Model of an ion on its second red and first blue sidebands with a Kerr term: which of two sectors lies lower

A doublet (σz = ±1, σ₊ = σ₋† = |↑⟩⟨↓|) couples to an untruncated oscillator a. In units of a's quantum,
H = a†a + 1.5σz + 0.02a†²a² + 0.1(a²σ₊ + a†²σ₋) + 1.5(a†σ₊ + aσ₋).
E₁ is the lowest energy among the states that H connects to |0,↓⟩ (no quanta), and E₂ the same for |1,↓⟩. Enclose E₂ − E₁.

Bounds, which may include a small safety margin, are rounded outwards (lower ones down, upper ones up), and pivots are rounded down. Gaps come from the printed numbers.

First sector. a²σ₊ annihilates |0,↓⟩, and a†σ₊ and a†²σ₋ alternately generate |0,↓⟩, |1,↑⟩, |3,↓⟩, |4,↑⟩, |6,↓⟩, …. In this chain d(n) = ⟨n|H|n⟩ and β(n) = ⟨n−1|H|n⟩², counting sites from 0.
|3j,↓⟩: d(2j) = 3j − 1.5 + 0.02(3j)(3j−1) = 0.18j² + 2.94j − 1.5, β(2j) = 0.01(3j)(3j−1).
|3j+1,↑⟩: d(2j+1) = (3j+1) + 1.5 + 0.02(3j+1)(3j) = 0.18j² + 3.06j + 2.5, β(2j+1) = 2.25(3j+1).
Thus d = −1.5, 2.5, 1.62, 5.74, 5.1, 9.34, 8.94, 13.3, … and β = 0, 2.25, 0.06, 9, 0.3, 15.75, 0.72, 22.5, ….

Second sector. a²σ₊ annihilates |1,↓⟩, and a†σ₊ and a†²σ₋ alternately generate |1,↓⟩, |2,↑⟩, |4,↓⟩, |5,↑⟩, |7,↓⟩, ….
|3j+1,↓⟩: d(2j) = (3j+1) − 1.5 + 0.02(3j+1)(3j) = 0.18j² + 3.06j − 0.5, β(2j) = 0.01(3j+1)(3j).
|3j+2,↑⟩: d(2j+1) = (3j+2) + 1.5 + 0.02(3j+2)(3j+1) = 0.18j² + 3.18j + 3.54, β(2j+1) = 2.25(3j+2).
Thus d = −0.5, 3.54, 2.74, 6.9, 6.34, 10.62, 10.3, 14.7, … and β = 0, 4.5, 0.12, 11.25, 0.42, 18, 0.9, 24.75, ….

In the first sector, ψ = (50, −17, 2, −1) has Σψ² = 2794 and Σdψ² = −3750 + 722.5 + 6.48 + 5.74 = −3015.28, and the links subtract 2(850√2.25 + 34√0.06 + 2√9) ≥ 2578.6, so ⟨H⟩ ≤ (−3015.28 − 2578.6)/2794 ≤ −2.002. For any weight q > 0, a link can lower the energy by at most qψ(n)² + (β/q)ψ(n−1)², by a completed square. So H ≥ diag R, with R(n) = d(n) − q(n) − β(n+1)/q(n+1) and q(0) = 0. In the second sector, q(2j) = 0.5(3j+1) and q(2j+1) = 1.25(3j+2) give, for n ≥ 1,
R(2j) = 0.18j² + 3.06j − 0.5 − 0.5(3j+1) − 1.8 = 0.18j² + 1.56j − 2.8,
R(2j+1) = 0.18j² + 3.18j + 3.54 − 1.25(3j+2) − 0.02(3j+3) = 0.18j² − 0.63j + 0.98.
Beyond site 3, R(n) ≥ R(5) = 0.44 ≥ x = −1.417, so there the pivots of H − x, eliminated inwards by p(n) = d(n) − x − β(n+1)/p(n+1), are at least q(n). From q(4) = 3.5, rounding down:
p(3): 8.317 − 0.42/3.5 → 8.197
p(2): 4.157 − 11.25/8.197 → 2.784
p(1): 4.957 − 0.12/2.784 → 4.913
p(0): 0.917 − 4.5/4.913 → 0.001
All are positive, so E₂ ≥ −1.417 > −2.002 ≥ E₁.

Conversely, for E₂, ψ = (50, −22, 3, −1) has Σψ² = 2994 and Σdψ² = −1250 + 1713.36 + 24.66 + 6.9 = 494.92, and the links subtract 2(1100√4.5 + 66√0.12 + 3√11.25) ≥ 4732.7, so ⟨H⟩ ≤ (494.92 − 4732.7)/2994 ≤ −1.415. For E₁, q(2j) = 0.5(3j) and q(2j+1) = 1.25(3j+1) give
R(2j) = 0.18j² + 2.94j − 1.5 − 0.5(3j) − 1.8 = 0.18j² + 1.44j − 3.3,
R(2j+1) = 0.18j² + 3.06j + 2.5 − 1.25(3j+1) − 0.02(3j+2) = 0.18j² − 0.75j + 1.21.
Beyond site 3, R(n) ≥ R(4) = 0.3 ≥ x = −2.004, and from q(4) = 3:
p(3): 7.744 − 0.3/3 → 7.644
p(2): 3.624 − 9/7.644 → 2.446
p(1): 4.504 − 0.06/2.446 → 4.479
p(0): 0.504 − 2.25/4.479 → 0.001
Hence 0.585 ≤ E₂ − E₁ ≤ −1.415 + 2.004 = 0.589.

With more digits, and the two gaps' sum relative to the splitting of about 0.587:
last site kept | E₁ | E₂ | both gaps/splitting | decided | time
1 | [−2.0041, −1.9999] | [−1.4187, −1.4092] | 0.023 | yes | 7 ms
2 | [−2.0034, −2.0016] | [−1.4172, −1.4137] | 0.0090 | yes | 7 ms
3 | [−2.002466, −2.002449] | [−1.415966, −1.415917] | 1.1e-4 | yes | 7 ms
So 0.586483 ≤ E₂ − E₁ ≤ 0.586549 from the last row, against 1 without the coupling. The last row's upper states have ⟨a†a⟩ ≈ 0.104 and ⟨σz⟩ ≈ −0.798, against ⟨a†a⟩ ≈ 1.17 and ⟨σz⟩ ≈ −0.686 (uncertified).

With the couplings scaled by λ:
λ | E₂ − E₁
0.25 | [0.966, 0.967]
0.5 | [0.874, 0.875]
0.75 | [0.741, 0.742]
1 | [0.586, 0.587]
1.25 | [0.419, 0.420]
1.5 | [0.246, 0.247]
2 | [−0.0805, −0.0804]
Both levels are continuous in λ, so they cross between λ = 1.5 and 2.